Lower bounds from smaller clusters, for a biexciton with hole mass 1 and electron masses 10 and 3

Four point charges move in continuous three-dimensional space, with H = Σ pᵢ²/2mᵢ + Σᵢ<ⱼ qᵢqⱼ/rᵢⱼ and ħ = 1. Particles 1 to 4 have charges −1, −1, +1, +1 and masses 10, 3, 1, 1. E is the bottom of the spectrum, at zero total momentum, with identical particles symmetric in space. Labels such as 13 name groups of particles. Bound E by splitting H.

Bounds are rounded outwards (lower ones down, upper ones up), with each ν in the sums over pairs rounded down. Gaps, and percentages of them, come from the printed numbers.

If H is split into pieces, E is at least the sum of their ground energies. An attraction −g/r with kinetic energy νk²/2, where the momentum k is conjugate to the separation, has the ground energy −g²/(2ν). An isolated pair has ν = 1/mᵢ + 1/mⱼ:
attracting pairs | g | ν | energy alone
13, 14 | 1 | 1.1 | −5/11
23, 24 | 1 | 4/3 | −0.375

Drop the repulsions (12, 34) and divide each particle's kinetic energy equally among its attractions. Rounded down, the pairs get ν₁₃ = ν₁₄ = 0.55; ν₂₃ = ν₂₄ = 2/3, so E ≥ −½[2 × 1/0.55 + 2 × 1/(2/3)] ≥ −3.3182. Better, particle 1 gives 0.5 to 13 and 0.5 to 14; 2 gives 0.5 to 23 and 0.5 to 24; 3 gives 0.56 to 13 and 0.44 to 23; 4 gives 0.56 to 14 and 0.44 to 24. Then ν₁₃ = ν₁₄ = 0.61; ν₂₃ = ν₂₄ = 0.6066, and E ≥ −½[2 × 1/0.61 + 2 × 1/0.6066] ≥ −3.2879.

At zero total momentum p₁ can be eliminated, and any combination Σcₙpₙ with cⱼ − cᵢ = 1 (and c₁ = 0) is conjugate to the separation of i and j. A semidefinite program picks
k₁₃ = 0.295p₂ + p₃ + 0.144p₄, ν₁₃ = 0.778
k₁₄ = 0.295p₂ + 0.144p₃ + p₄, ν₁₄ = 0.778
k₂₃ = −0.417p₂ + 0.583p₃ − 0.125p₄, ν₂₃ = 0.855
k₂₄ = −0.417p₂ − 0.125p₃ + 0.583p₄, ν₂₄ = 0.855
To three decimals, Σνk² is 0.433p₂² + 1.098p₃² + 1.098p₄² + 0.199p₂·p₃ + 0.199p₂·p₄ + 0.199p₃·p₄, and twice the kinetic energy is 0.433p₂² + 1.1p₃² + 1.1p₄² + 0.2p₂·p₃ + 0.2p₂·p₄ + 0.2p₃·p₄. Unrounded, the latter minus the former is positive semidefinite. So E ≥ −½[2 × 1/0.778 + 2 × 1/0.855] ≥ −2.4550.

A triple can also keep part of a repulsion. Each takes a positive part of the kinetic form, which fixes its three ν (rounded here, with their shares of the isolated values; the rest of each is spent in triples that lack that pair). Its energy is at least inf (hφ)/φ for its Hamiltonian h and any φ > 0 (Barta). Here log φ is a polynomial of 255 terms in compactified distances, and Bernstein expansions verify the infimum. With optimized shares:
134: potential −0.47/r₁₃ − 0.47/r₁₄ + 0.52/r₃₄, with ν₁₃ = 0.3984 (36%), ν₁₄ = 0.3984 (36%), ν₃₄ = 0.2308 (12%). Its pair 13 alone would have −0.2772, and the triple is above −0.27994.
234: potential −0.42/r₂₃ − 0.42/r₂₄ + 0.48/r₃₄, with ν₂₃ = 0.4464 (33%), ν₂₄ = 0.4464 (33%), ν₃₄ = 0.0709 (3.5%). Its pair 23 alone would have −0.1976, and the triple is above −0.19998.
123 (and likewise 124): potential −0.53/r₁₃ − 0.58/r₂₃ + 0.5/r₁₂, with ν₁₃ = 0.6434 (58%), ν₂₃ = 0.7696 (58%), ν₁₂ = 0.0251 (5.8%). Its pair 23 alone would have −0.2186, and the triple is above −0.27476.
So E ≥ −0.27994 − 0.19998 − 2 × 0.27476 ≥ −1.0295.

Alternatively, keep all six forces. At each distance R of its nuclei, a hydrogen molecule's electrons lie above the clamped curve W(R), which includes 1/R and is bounded below separately. Let −ε(s) be the resulting lower bound on the nuclear motion sk²/2 + W, so that ε(0) = 1.1746. Reversing all charges, let 3 and 4 play the molecule's electrons, with an inverse mass of at least a = 1, and keep only the relative motion of 1 and 2, whose inverse masses, rounded down, add up to ν = 0.4333. Scaling gives s = ν/a ≥ 0.43, and E ≥ −ε/a = −1.0259/1 ≥ −1.0259. Better, give a share θ of the whole potential to this molecule, with a = 0.997, and the rest to a second, of opposite charges, in which 1 and 2 play the electrons, with inverse mass b = 0.1. What is left lets the nuclei vibrate with s = (0.4333 − 2b)/a ≥ 0.23 and (2 − 2a)/b ≥ 0.06. So E ≥ −1.0547θ²/a − 1.1066(1 − θ)²/b, whose maximum, near θ = 0.913, is at least −0.9656.

From above, 200 correlated Gaussians give E ≤ −0.8770, in ball arithmetic. Relative to that energy:
pieces | E ≥ | gap | seconds
pairs, equal shares | −3.3182 | 278% | –
pairs, tuned shares | −3.2879 | 275% | –
pairs, mixed momenta | −2.4550 | 180% | 0.04
triples | −1.0295 | 17% | 100
one hydrogen molecule | −1.0259 | 17% | –
two hydrogen molecules | −0.9656 | 10% | –
Thus −0.9656 ≤ E ≤ −0.8770, from the row for two hydrogen molecules. Triples close 90% of the gap that pairs leave.

The rest is uncertified. The triples' own trial energies add up to −1.0236, so up to about 3.9% of their gap comes from bounding them, and the rest from the splitting. With the repulsions dropped, the best triples would give about −2.35. In the Gaussian state the repulsion is 0.429 (12) and 0.398 (34), or 52% of the pairs' gap of 1.5780. Each triple's mean in that state exceeds its bound. The last column is the loss, relative to |E|, of the best splitting without that triple and its copies.
triple | mean | excess, over all copies | loss without it
134 | −0.22905 | 0.05089 | 18%
234 | −0.14946 | 0.05052 | 16%
123 (×2) | −0.24929 | 0.05094 | 78%

The relaxations' optimal ⟨1/r⟩, beside the Gaussian state's:
pairs | coupling | pairs' optimum | triples' optimum | Gaussians
12 | +1 | dropped | 0.41 | 0.429
13, 14 | −1 | 1.29 | 0.73 | 0.695
23, 24 | −1 | 1.17 | 0.63 | 0.596
34 | +1 | dropped | 0.27 | 0.398